Temple's bound with a proved gap for a 10-site piece of the triangular lattice in the Hubbard model

The sites, with one orbital each, lie on a triangular grid:

 1   2   3   4   5
   6   7   8   9
        10

The 17 nearest-neighbour bonds are 1–2–3–4–5, 6–7–8–9, 1–6, 2–6, 2–7, 3–7, 3–8, 4–8, 4–9, 5–9, 7–10 and 8–10. The Hamiltonian is H = −t Σ hᵢⱼ + U Σ nᵢ↑nᵢ↓, where hᵢⱼ = Σσ (c†ᵢσ cⱼσ + h.c.) hops along a bond. Here t = −1 and U = 2, so energies are in units of |t|.

With five electrons and total spin 1/2, this finite lattice model has 3,300 multiplets, with energies E₀ ≤ E₁ ≤ …. We bound E₀ from both sides, using only products of the Hamiltonian with vectors.

Bounds are rounded outwards: lower ones (including Temple's ρ) down, and upper ones (the mean energies) up. Differences and percentages come from the printed numbers.

Temple's inequality says that a state with mean energy m and variance σ² gives E₀ ≥ m − σ²/(ρ − m), provided that m < ρ ≤ E₁. It follows from ⟨(H − E₀)(H − ρ)⟩ ≥ 0. A Ritz value for E₁ is an upper bound, so it can't serve as ρ. But the repulsion is positive, so no level Eⱼ falls as U grows, and at U = 0 all are known. The one-electron levels are −2 (twice), −1.594, −1, −0.767, −0.414, 0.349, 1.242, 2.414 and 3.769. Listing their occupations from the lowest up, the free doublets begin:

level | occupations | energy
E₀ | 221 | −9.594
E₁–E₂ | 122, 212 | −9.188
E₃ | 2201 | −9.000
E₄ | 22001 | −8.767
E₅–E₈ | 2111, 1211 | −8.594
E₉ | 220001 | −8.414
E₁₀–E₁₃ | 12101, 21101 | −8.361
E₁₄–E₁₇ | 1121, 2021, 0221 | −8.188

The free E₁ gives ρ = −9.189, but at U = 2 the best trial state has m = −8.568689, which is above it. So start from E₁₄ ≥ −8.189 and raise U in steps, with the start and the steps planned from the numerical low spectrum up to the final U. Eⱼ ≥ x means that at most j levels lie below x, so finding i of them in a window under x leaves at most j − i below the window, there and at all larger U. Residuals verify each value to 10⁻⁴ (0.2 s in all, without the planning).

U | known | eigenvalues found below that | conclusion
0.2 | E₁₄ ≥ −8.189 | −8.2231, −8.2284, −8.2355, −8.2356, −8.2828 | E₉ ≥ −8.283
0.4 | E₉ ≥ −8.283 | −8.3174, −8.3215, −8.3379, −8.3435 | E₅ ≥ −8.344
0.7 | E₅ ≥ −8.344 | −8.3668 | E₄ ≥ −8.367
1.05 | E₄ ≥ −8.367 | −8.3885 | E₃ ≥ −8.389
1.55 | E₃ ≥ −8.389 | −8.3976, −8.4368 | E₁ ≥ −8.437

So ρ = −8.437 is valid at U = 2, whereas such a chain from E₉ or E₁₀ is estimated to end near −8.51 or −8.49. The trial states are Lanczos vectors grown from the free ground doublet, which has Σ⟨nᵢ↑nᵢ↓⟩ = 2×0.0142 + 2×0.0568 + 0.1436 + 2×0.0293 + 2×0.1739 + 0.0204 = 0.7124, and so m ≈ −9.594 + 2×0.7124. The tridiagonal matrix begins with −8.17, −2.26, −0.37, 1.04, 3.11 on its diagonal and 1.29, 3.40, 4.16, 4.96 beside it. Lehmann's bound is Temple's for the vector of the same Krylov space that makes it highest. Widths are shares of the 0.400 that m gains in all.

Lanczos steps | m ≥ E₀ | σ² | ρ − m | Temple | width | Lehmann | width
0 | −8.169 | 1.67 | −0.268 | no bound | – | no bound | –
1 | −8.440186 | 0.4857 | 0.003186 | −160.9 | 38115% | −159.2 | 37690%
2 | −8.5155 | 0.199 | 0.0785 | −11.06 | 636% | −10.39 | 469%
3 | −8.544 | 0.100 | 0.107 | −9.48 | 234% | −9.11 | 142%
4 | −8.556 | 0.0430 | 0.119 | −8.92 | 91% | −8.77 | 54%
6 | −8.5642 | 0.00962 | 0.1272 | −8.640 | 19% | −8.605 | 10%
8 | −8.566 | 0.00375 | 0.129 | −8.596 | 7.5% | −8.579 | 3.3%
10 | −8.5675 | 0.00224 | 0.1305 | −8.585 | 4.4% | −8.5726 | 1.3%
12 | −8.5681 | 0.001295 | 0.1311 | −8.5780 | 2.5% | −8.5706 | 0.63%
15 | −8.56859 | 0.000435 | 0.13159 | −8.5719 | 0.83% | −8.56944 | 0.21%
20 | −8.568689 | 0.000011 | 0.131689 | −8.568773 | 0.021% | −8.568729 | 0.010%

Taking E₀ ≈ −8.568689, after six steps the upper bound is off by 0.0045 and Temple's by 0.071. The inequality allows the admixed states to sit at ρ, 0.132 above E₀, while their typical excitation energy σ²/(m − E₀) is 0.00962/0.0045 ≈ 2.1. The numerical E₁ ≈ −8.294 in place of ρ would narrow Temple's last bracket by a factor of 2.09. Temple's last bound is −8.568773, and Lehmann's best gives −8.568729 ≤ E₀ ≤ −8.568689. This doublet is nondegenerate, with the next at least 0.131689 higher.